Weighted clusters for the transverse-field Ising ferromagnet on the bond-decorated diamond lattice, h = 1.2

Spins 1/2 with Pauli matrices X, Y, Z sit on the infinite diamond lattice with an extra site on every bond. Its 3D cell has six sites (A1, A2, B1 to B4), and B4(1,0,0) is B4 shifted by (1,0,0) cells. Each cell's eight bonds are equivalent, with J = −1: A1–B1, A1–B2, A1–B3, A1–B4(1,0,0), A2–B1, A2–B2(0,−1,0), A2–B3(0,0,1), A2–B4.
H = Σ J ZᵢZⱼ − h Σ Xᵢ counts each bond once, with h = 1.2. Bound the ground-state energy per site, e.

Bounds are rounded outwards (lower ones down, upper ones up). Gaps and percentages come from the printed numbers.

Let z be the mean of ⟨ZZ⟩ over the bonds and x(A), x(B) those of ⟨X⟩ over each letter's sites. Then e = −(4/3)z − 0.4 x(A) − 0.8 x(B). A site's X term anticommutes with its half of its bonds, of norm 2 at an A site and 1 at a B site. Their squares add, so e ≥ −(1/3)√(1.2² + 2²) − (2/3)√(1.2² + 1²) ≥ −1.8189.

Any state bounds e from above. These repeat a unit along the given cell vectors, perhaps with commuting or disjoint gates on top, so that interval arithmetic can evaluate them on the infinite lattice.
optimized unit | repeated by | e ≤
six unentangled spins | (1,0,0) (0,1,0) (0,0,1) | −1.6233
six spins with 8 commuting gates exp(−iθSᶻSᶻ), one a bond, in local axes | (1,0,0) (0,1,0) (0,0,1) | −1.6291
one 16-site and one 8-site cluster | (1,1,1) (1,0,2) (1,−1,−1) | −1.6277
one 16-site and one 8-site cluster joined by six 4-site gates | (1,1,1) (1,0,2) (1,−1,−1) | −1.6298

For Anderson's cluster bound, spread one cell's total couplings, −8 for z, −2.4 for x(A) and −4.8 for x(B), over the matching terms in a cluster, to make an operator W. Averaged over its symmetry copies, ⟨W⟩ = 6e in the ground state, so e ≥ λ/6 for its lowest eigenvalue λ. The weights can be tuned, and other terms added with weights that cancel over equivalent places, since neither changes that average. These are five of 14 clusters tried with tuned weights, each the best trade-off of bound and simplicity in its size range:
I, A1 with its four neighbours: A1, B1, B2, B3, B4(1,0,0)
II, A1 with three of its four neighbours and three further sites: A1, B2, B3, B4(1,0,0), A2(1,0,0), A2(0,1,0), A2(0,0,−1)
III, A1 with its four neighbours and four further sites: A1, B1, B2, B3, B4(1,0,0), A2, A2(1,0,0), A2(0,1,0), A2(0,0,−1)
IV, A1 with its four neighbours and six further sites: A1, B1, B2, B3, B4(1,0,0), A2(1,0,0), A2(0,1,0), A2(0,0,−1), B1(1,0,0), B1(0,1,0), B1(0,0,−1)
V, A1 with its four neighbours and seven further sites: A1, B1, A2, B2, B3, B4(1,0,0), A2(1,0,0), A2(0,1,0), A2(0,0,−1), B4, B2(0,−1,0), B3(0,0,1)

The table has certified lower bounds on e, with the number of free weights in brackets. The gap is from a row's best bound to the best trial state's energy, relative to that energy's magnitude, 1.6298.
cluster | sites | bonds | equal weights | tuned weights | added pair terms | added three-site terms | gap | seconds
I | 5 | 4 | −1.6597 | none free | none free | none free | 1.8% | <0.1
II | 7 | 6 | −1.6648 | −1.6390 (2) | −1.6390 (4) | −1.6390 (6) | 0.56% | 0.2
III | 9 | 8 | −1.6668 | −1.6331 (2) | −1.6330 (4) | −1.6330 (6) | 0.20% | 0.3
IV | 11 | 10 | −1.6707 | −1.6331 (6) | −1.6314 (24) | −1.6312 (103) | 0.086% | 44
V | 12 | 11 | −1.6820 | −1.6320 (8) | −1.6305 (40) | not run | 0.043% | 10
On V, tuned weights close 96% of the gap from −1.6820 and added pair terms 2.9%.

Number the sites of III from 1 to 9. Each row's terms share its weight evenly.
for | terms | equal weight | mean in a ground state of that W | tuned weight
z | 1–2, 1–3, 1–4, 1–5 | −4 | 0.766 | −6
z | 2–6, 3–8, 4–9, 5–7 | −4 | 0.706 | −2
x(A) | 1 | −0.48 | 0.224 | −1.8
x(A) | 6, 7, 8, 9 | −1.92 | 0.604 | −0.6
x(B) | 2, 3, 4, 5 | −4.8 | 0.593 | −4.8
Equal weights let x(A) be 0.224 on site 1 but 0.604 on the equivalent site 6. Tuning gives these two terms the weights −1.8 and −0.15, and both means become 0.390 in a mixture of the tuned W's lowest states. With these rounded weights, interval Cholesky factorization proves W ≥ −9.7989, so e ≥ −1.6332. The table's −1.6331 comes from a separate certificate, with the weights tuned to seven decimals.

The best lower bound is the table's entry for V with added pair terms, whose certificate isn't printed. So −1.6305 ≤ e ≤ −1.6298. Quantum Monte Carlo on 1296 sites at temperature 1/10 gives an uncertified −1.6303 ± 0.0003.

Retuning cluster IV, without added terms, at other values of h gives these bounds, beside its uncertified means:
h | e ≥ | z | x(A) | x(B)
0.45 | −1.3755 | 0.97 | 0.12 | 0.22
0.7 | −1.4350 | 0.92 | 0.19 | 0.34
0.95 | −1.5204 | 0.86 | 0.28 | 0.45
1.45 | −1.7768 | 0.63 | 0.54 | 0.69
1.7 | −1.9537 | 0.49 | 0.69 | 0.80
2.2 | −2.3746 | 0.31 | 0.86 | 0.91
Used as a trial state at another h, the original ground state has energy e + (−(1/3)x(A) − (2/3)x(B))(h − 1.2), which can't be below that row's bound. Since e ≤ −1.6298, h = 1.45 gives (1/3)x(A) + (2/3)x(B) ≤ (−1.7768 + 1.6298)/(−0.25) ≤ 0.588 and h = 0.95 gives (1/3)x(A) + (2/3)x(B) ≥ (−1.5204 + 1.6298)/0.25 ≥ 0.437.